Ising network of six spins with a uniform cavity mode

With Pauli matrices X, Y, Z, and no cut-off on the quanta, whose energy is the unit,
H = h + a†a + gV(a + a†), g = 0.4,
h = X₁ + X₂ + X₃ + X₄ + X₅ + X₆ + 0.25(Z₁Z₂ + Z₁Z₃ + Z₂Z₃ + Z₂Z₆ + Z₃Z₄ + Z₃Z₅ + Z₄Z₅ + Z₅Z₆),
V = Z₁ + Z₂ + Z₃ + Z₄ + Z₅ + Z₆.
Enclose the lowest energy E.

Bounds are rounded outwards (lower ones down, upper ones up). Gaps come from the printed numbers.

h has the lowest level −6.115. With |A|² = A†A, dropping |a + gV|² leaves h − 0.16V² ≥ −7.212, where
V² = 6 + 2(Z₁Z₂ + Z₁Z₃ + Z₁Z₄ + Z₁Z₅ + Z₁Z₆ + Z₂Z₃ + Z₂Z₄ + Z₂Z₅ + Z₂Z₆ + Z₃Z₄ + Z₃Z₅ + Z₃Z₆ + Z₄Z₅ + Z₄Z₆ + Z₅Z₆).
The bound ignores the commutators
C = [h, V] = −2i(Y₁ + Y₂ + Y₃ + Y₄ + Y₅ + Y₆),
D = [V, C] = −4(X₁ + X₂ + X₃ + X₄ + X₅ + X₆),
C†C = 24 + 8(Y₁Y₂ + Y₁Y₃ + Y₁Y₄ + Y₁Y₅ + Y₁Y₆ + Y₂Y₃ + Y₂Y₄ + Y₂Y₅ + Y₂Y₆ + Y₃Y₄ + Y₃Y₅ + Y₃Y₆ + Y₄Y₅ + Y₄Y₆ + Y₅Y₆).

Eigenstates have ⟨[H, Va]⟩ = ⟨(C − V)a − gV²⟩ = 0. Adding cg times this and its adjoint turns the square into |a + g(1 − c)V − gcC|², and leaves h − g²[(1 + c²)V² − c(1 − c)D + c²C†C]. Its lowest level, a lower bound on E for any c, is at least −6.837 at c = 0.15, −6.786 at 0.2, −6.773 at 0.25, −6.799 at 0.3 and −7.381 at 0.4 (near the best of eleven values tried, 20 ms in all). For c = 0.25 the operator is
h − 0.17V² + 0.03D − 0.01C†C = −1.26 + 0.88(X₁ + X₂ + X₃ + X₄ + X₅ + X₆) − 0.08(Y₁Y₂ + Y₁Y₃ + Y₁Y₄ + Y₁Y₅ + Y₁Y₆ + Y₂Y₃ + Y₂Y₄ + Y₂Y₅ + Y₂Y₆ + Y₃Y₄ + Y₃Y₅ + Y₃Y₆ + Y₄Y₅ + Y₄Y₆ + Y₅Y₆) − 0.09(Z₁Z₂ + Z₁Z₃ + Z₂Z₃ + Z₂Z₆ + Z₃Z₄ + Z₃Z₅ + Z₄Z₅ + Z₅Z₆) − 0.34(Z₁Z₄ + Z₁Z₅ + Z₁Z₆ + Z₂Z₄ + Z₂Z₅ + Z₃Z₆ + Z₄Z₆).

The adiabatic bound works with the coordinate q = (a + a†)/2 instead. The zero-point energy of an oscillator of frequency κ gives a†a ≥ (1 − κ²)q² − (1 − κ)/2, and what is left can be minimized at each q. The lowest level of h + 0.8qV is concave in q, so it lies above its chords, and its slope is at most 4.8 in size. At q = 0, ±0.4, …, ±2.8 it is at least −6.116, −6.294, −6.818, −7.656, −8.762, −10.082, −11.562, −13.158. With κ = 0.15 the worst piece is −4.338 − 2.765q + 0.9775q² − 0.425, at q ≈ 1.414, so E ≥ −6.719. A finer and wider grid gives −6.690 at κ = 0.1, and a coherent state at q = 1.3 gives E ≤ −6.219.

Ritz gives −6.319 with 1 quantum, −6.397 with 2, −6.470 with 4, −6.5091 with 8 and −6.5120367 with 16. From below, E ≥ x if every 64×64 pivot Fₙ = h + n − x − (n + 1)g²VFₙ₊₁⁻¹V is positive, where a completed square shows Fₙ ≥ n/2 for large n. With that and Ritz at 33 quanta, E is in [−6.5120372, −6.5120371] (0.2 s). Relative to the shift from h's level (≈ 0.397) the gaps are 176% (square), 66% (commutator) and 45% (adiabatic).

uncertified means | h | V² | D | C†C
lowest level at c = 0 | −5.39 | 11.40 | 22.63 | 11.68
at c = 0.25 | −5.09 | 13.16 | 21.89 | 10.28
Ritz state, with ⟨a†a⟩ ≈ 0.90 | −5.13 | 10.55 | 21.33 | 28.11

As g varies, with the lower bounds on the left:
g | square | commutator (c) | adiabatic (κ) | E | coherent state
0.1 | −6.162 | −6.138 (0.2) | −6.136 (0.96) | [−6.129, −6.128] | −6.115
0.2 | −6.310 | −6.211 (0.2) | −6.192 (0.85) | [−6.171, −6.170] | −6.115
0.3 | −6.605 | −6.365 (0.25) | −6.317 (0.6) | [−6.260, −6.259] | −6.115
0.4 | −7.212 | −6.773 (0.25) | −6.690 (0.1) | [−6.513, −6.512] | −6.219
0.6 | −12.014 | −11.918 (0.05) | −12.284 (0) | [−11.805, −11.804] | −11.782
0.8 | −21.566 | −21.524 (0.03) | −21.969 (0) | [−21.474, −21.473] | −21.468